Second-order bounds on the quadrupole moment Θ_xx of PF₂⁺

PF₂⁺ lies in the yz plane, with z pointing from P along the bisector of its two equal bonds. It has P–F = 1.54 Å and ∠FPF = 102°. Ĥ is the Coulomb Hamiltonian of 16 electrons (16 more are frozen) in 11 orbitals: 3b₂² 6a₁² 4b₂² 7a₁² 2b₁² 1a₂² 5b₂² 8a₁² of Hartree–Fock (RHF) in cc-pVDZ, and the 3 virtual combinations closest to the STO-3G space. Its rounded integrals define a finite-basis problem, not the continuum one. Energies are in Eh, with totals counted from E(RHF) = −539.307 Eh. The Fock levels are 3b₂ −1.948 (91% on F), 6a₁ −1.202 (65% on F), 4b₂ −1.073 (85% on F), 7a₁ −1.047 (87% on F), 2b₁ −1.026 (86% on F), 1a₂ −0.978 (100% on F), 5b₂ −0.968 (100% on F), 8a₁ −0.826 (69% on P), 3b₁ −0.253 (86% on P), 6b₂ 0.022 (77% on P) and 9a₁ 0.069 (69% on P). Percentages are uncertified weights of orbitals on sets of like atoms and, below, of vectors in excitations i → a of the RHF determinant (only the largest are listed).

ψ is the lowest of 2351 ¹A₁ states (in C₂v), and A is the quadrupole moment Θ_xx, ½Σq(3x² − r²) over all charges q, about the centre of nuclear charge (in ea₀²). Operators are projected on these states. Enclose ⟨A⟩ in ψ with a width quadratic in the error of the trial states φ: configuration interaction truncated by excitation rank. A sharp floor under the second level may be used. Bounds are rounded outwards. Widths are taken from the printed bounds; other table entries, intermediate steps and diagnostics use unrounded values.

As exceptions, shares of the width and ratios quoted in the text come from the printed numbers. The bound s on the sine of φ's angle to ψ is rounded up.

The one-electron matrix of A has the rounded eigenvalues −1.25, −0.27, 1.09, 1.93, 2, 2.15, 2.28, 3.05, 3.21, 3.68, 4.43, and the nuclei and frozen electrons add −38.68. Filling the unrounded ones from either end with 8 pairs gives A₋ = −16.8 ≤ A ≤ A₊ = 6.9. The second ¹A₁ level (76% 2b₁ → 3b₁), rounded down, is β = 0.333. A verified Cholesky factorization of Ĥ − β plus a rank-one term proves that only ψ lies below it (this step needs the whole matrix, and is not timed below). Let E and a be the means in φ, r = (Ĥ − E)φ, σ = ‖r‖ and f = (A − a)φ. By Temple and Eckart, the sine of φ's angle to ψ is at most s = σ/√(σ² + (β − E)²).

For x ⊥ φ, subtracting [Ĥ, |x⟩⟨φ| − |φ⟩⟨x|] from A leaves ⟨A⟩ unchanged since ψ is an eigenstate (the hypervirial theorem). In φ, the mean becomes a′ = a − 2⟨r, x⟩ and the spread ρ = ‖f − Kx‖, where K is Ĥ − E projected off φ. Splitting ψ along and across φ then puts ⟨A⟩ between a′ ∓ 2sρ + s²(A∓ − a′ ∓ 2σ‖x‖), and solving Kx ≈ f removes the term linear in s.

CISDTQ has E = −0.0725 and σ = 0.01855, so s = 0.01855/√(0.01855² + 0.4055²) ≈ 0.0457. It has a = 1.1136, ‖f‖ = 3.076 and ⟨r, f⟩ = −0.000599. On f, K has mean 0.77540 and root mean square 0.82766, so the best multiple is x = (0.77540/0.82766²) f = 1.13 f, with ρ = 3.076×√(1 − (0.77540/0.82766)²) ≈ 1.08. With x minimizing ρ among m vectors f, Kf, …:
m | ms | ρ | ‖x‖ | a′ | 2sρ | lower | upper
0 | – | 3.08 | 0 | 1.1136 | 0.281 | 0.79 | 1.41
1 | 18 | 1.08 | 3.48 | 1.1150 | 0.0983 | 0.97 | 1.23
2 | 30 | 0.780 | 3.95 | 1.1119 | 0.0713 | 1.00 | 1.20
4 | 48 | 0.441 | 4.49 | 1.1133 | 0.0403 | 1.03 | 1.17
8 | 72 | 0.0634 | 4.95 | 1.1130 | 0.00580 | 1.069 | 1.132
16 | 110 | 0.00224 | 4.96 | 1.1131 | 0.000205 | 1.075 | 1.126
32 | 180 | 1.50×10⁻⁶ | 4.96 | 1.1131 | 1.37×10⁻⁷ | 1.075 | 1.126

At m = 16 the bounds are 1.1131 − 0.000205 − 0.00209×(17.91 + 0.18) and 1.1131 + 0.000205 + 0.00209×(5.79 + 0.18). The two terms in ρ are then 0.80% of the width, against 91% at m = 0. The last x is 57% 2b₁ → 3b₁, 15% 6a₁ → 9a₁ and 11% 8a₁ → 9a₁, and its largest contributions to a′ − a are 5.7×10⁻⁵ (6a₁² 4b₂² 2b₁ → 3b₁ 6b₂² 9a₁²), 4.7×10⁻⁵ (6a₁² 4b₂ 2b₁² → 3b₁² 6b₂ 9a₁²) and −4.5×10⁻⁵ (2b₁ 1a₂ 5b₂ 8a₁² → 3b₁² 6b₂² 9a₁).

Diagonalization gives 1.1129, from which these errors are counted. Each row uses the first m within 15% of its best width (before clipping to A's range), and the last column divides its width by 0.575, the distance from RHF's 1.688 to the uncertified true 1.113 (A₋ or A₊ marks a bound no better than that):
φ | dimension | σ | s | error of a | of the last a′ | width at m = 0 | m used | lower | upper | relative width
RHF | 1 | 0.331 | 0.706 | 0.58 | 0.015 | 20 | 2 | −11 | A₊ | 31
CISD | 94 | 0.128 | 0.305 | 0.037 | 0.0095 | 6.1 | 8 | −0.8 | 1.9 | 4.7
CISDT | 445 | 0.0661 | 0.162 | 0.023 | 0.0027 | 2.7 | 8 | 0.60 | 1.31 | 1.2
CISDTQ | 1269 | 0.0185 | 0.0457 | 0.00068 | 0.00013 | 0.62 | 16 | 1.075 | 1.126 | 0.089
CISDTQ5 | 2031 | 0.00424 | 0.0105 | 6.7×10⁻⁵ | 7.4×10⁻⁶ | 0.14 | 16 | 1.1109 | 1.1137 | 0.0049

From CISD to CISDTQ5, s falls 29-fold, the plain width 44-fold and the corrected one 960-fold. The RHF value, 1.68841, is first excluded by CISDT, and CISDTQ5 proves that correlation in this space lowers ⟨A⟩ by 0.5747 to 0.5776 ea₀². ⟨A⟩ is positive, as CISDT is the first to prove. Of the uncertified shift, −0.575, changes of occupation (chiefly 2b₁ −0.017, 8a₁ −0.042, 3b₁ +0.057, 6b₂ +0.030 and 9a₁ +0.030) supply −0.227. The other −0.348 is off-diagonal, A_pq times the density matrix, with its largest terms from 2b₁–3b₁ (2×1.37×(−0.0869) ≈ −0.24) and 6a₁–9a₁ (2×1.53×(−0.0247) ≈ −0.076).

Changing P–F from 1.54 Å, with new orbitals, CISDTQ5 gives:
P–F | RHF | range | s | m | ρ | a′ | lower | upper
1.30 Å | 1.34 | [−13.7, 6] | 0.0041 | 16 | 0.00050 | 1.03321 | 1.03295 | 1.03330
1.80 Å | 2.12 | [−20.5, 8.5] | 0.037 | 16 | 0.0060 | 1.048 | 1.018 | 1.059
2.10 Å | 2.35 | [−25.5, 11] | 0.16 | 16 | 0.037 | 0.56 | −0.12 | 0.85

So ⟨A⟩ is higher at 1.54 Å than at any other value shown.